A donor and its image at an impenetrable interface

Let r₁ and r₂ be the distances from z = −2 and z = 2 on the axis. An electron is kept to z > 0, with ψ = 0 on the boundary and H = −½∇² + 0.5/r₁ − 1/r₂ (its own image is neglected), in effective atomic units. Enclose E, the lowest level with L_z = 2, in the 3D continuum.

Bounds are rounded outwards (lower ones down, upper ones up), as are the least and greatest ratios before they are added. Gaps come from the printed numbers.

Removing the wall and the repulsion gives E ≥ −1/18.

With ξ, η = (r₁ ± r₂)/4 and ψ = (x + iy)² f(ξ)g(η), 2r₁r₂(H − ε)ψ/ψ = α(ξ) + β(η), where
  αf = (1 − ξ²)f″ − 6ξf′ − (8εξ² + 2ξ)f,
  βg = (η² − 1)g″ + 6ηg′ + (8εη² − 6η)g.
For positive f and g that vanish at the wall, min α + min β ≥ 0 proves E ≥ ε, and max α + max β ≤ 0 proves E ≤ ε, since (H − ε)ψ/ψ then has one sign (Barta). Write ε = −p²/8. Put t = (ξ − 1)/(ξ + 1) in f and η = 1 − t in g, with derivatives in t from now on. The form f = e^(−pξ)(ξ + 1)^σ u(t), with σ = 1/p − 3, keeps α bounded. When a quotient's numerator and denominator are expanded in t^j(1 − t)^(n − j), it is a weighted mean of the ratios of their coefficients.

At p = 0.289:
  83521αu = −(83521t − 167042t² + 83521t³)u″ − (250563 − 186718.276t − 160395t²)u′ − (130551.828559 + 94563t)u,
  u = 4 + t,
  α = (−772770.314236 − 322085.552559t + 65832t²)/[83521(4 + t)],
  with ratios −772770.314236/334084 ≈ −2.313, −1867626.181031/751689 ≈ −2.485, −1029023.866795/417605 ≈ −2.464.
  βg = −(2t − t²)g″ − (6 − 6t)g′ − (6.083521 − 6.167042t + 0.083521t²)g, and a finite β needs g″(1) = 0,
  g = (1 − t)(16 − 7t + 3t² − t⁴ + t⁵) = 16 − 23t + 10t² − 3t³ − t⁴ + 2t⁵ − t⁶,
  β = (40.663664 − 18.742681t + 7.243807t² + 65.085773t³ − 124.167042t⁴ + 53.749437t⁵ + 6.250563t⁶ − 0.083521t⁷)/(16 − 7t + 3t² − t⁴ + t⁵),
  with ratios 40.663664/16 ≈ 2.541, 265.902967/105 ≈ 2.532, 748.724665/297 ≈ 2.521, 1243.392833/470 ≈ 2.646, 1256.98874/449 ≈ 2.800, 716.997748/259 ≈ 2.768, 210/84 ≈ 2.500, 30/12 ≈ 2.500.
Since −2.49 + 2.50 > 0, E ≥ −0.010441.

At p = 0.285:
  3249αu = −(3249t − 6498t² + 3249t³)u″ − (9747 − 6895.86t − 6555t²)u′ − (5637.309975 + 4147t)u,
  u = 3 + t,
  α = (−26658.929925 − 11182.449975t + 2408t²)/[3249(3 + t)],
  with ratios −26658.929925/9747 ≈ −2.735, −64500.309825/22743 ≈ −2.836, −35433.3799/12996 ≈ −2.726.
  βg = −(2t − t²)g″ − (6 − 6t)g′ − (6.081225 − 6.16245t + 0.081225t²)g,
  g = (1 − t)(31 − 14t + 5t² + t³ − t⁵ + t⁶) = 31 − 45t + 19t² − 4t³ − t⁴ − t⁵ + 2t⁶ − t⁷,
  β = (81.482025 − 27.8269t − 37.1984t² + 59.868175t³ + 73.756325t⁴ − 168t⁵ + 71.756325t⁶ + 6.243675t⁷ − 0.081225t⁸)/(31 − 14t + 5t² + t³ − t⁵ + t⁶),
  with ratios 81.482025/31 ≈ 2.628, 624.0293/234 ≈ 2.667, 2049.51/775 ≈ 2.645, 3815.306275/1473 ≈ 2.590, 4544.92145/1760 ≈ 2.582, 3570.79095/1355 ≈ 2.635, 1748.131825/657 ≈ 2.661, 474/184 ≈ 2.576, 60/23 ≈ 2.609.
Since −2.72 + 2.67 < 0, E ≤ −0.010153.

Polynomials fitted to flatten α and β do better, and are checked exactly. Numerical solutions guide the fits and each ε. The ranges are taken at ε ≈ E, and gaps are relative to the free level's binding 1/18 for charge 1.
degree | range of α | range of β | lower | upper | relative gap | seconds
2 | 0.0014 | 6.1 | −0.0150 | −0.0071 | 0.14 | 0.1
3 | 2.5e-5 | 1.2 | −0.0105 | −0.0093 | 0.022 | 0.1
4 | 1.2e-6 | 0.47 | −0.01051 | −0.01003 | 0.0086 | 0.1
6 | 1.8e-8 | 0.028 | −0.010297 | −0.010269 | 5.0e-4 | 0.1
8 | 4.7e-10 | 0.0015 | −0.0102844 | −0.0102828 | 2.9e-5 | 0.2
11 | 6.0e-12 | 1.5e-5 | −0.010283604 | −0.010283588 | 2.9e-7 | 0.2
α and β approach the separation constants −2.622 and 2.622 (uncertified).

Varying the nucleus's z:
nucleus's z | lower | upper
1.4 | −0.009381 | −0.009380
1.8 | −0.009964 | −0.009963
2 | −0.010284 | −0.010283
2.8 | −0.011793 | −0.011792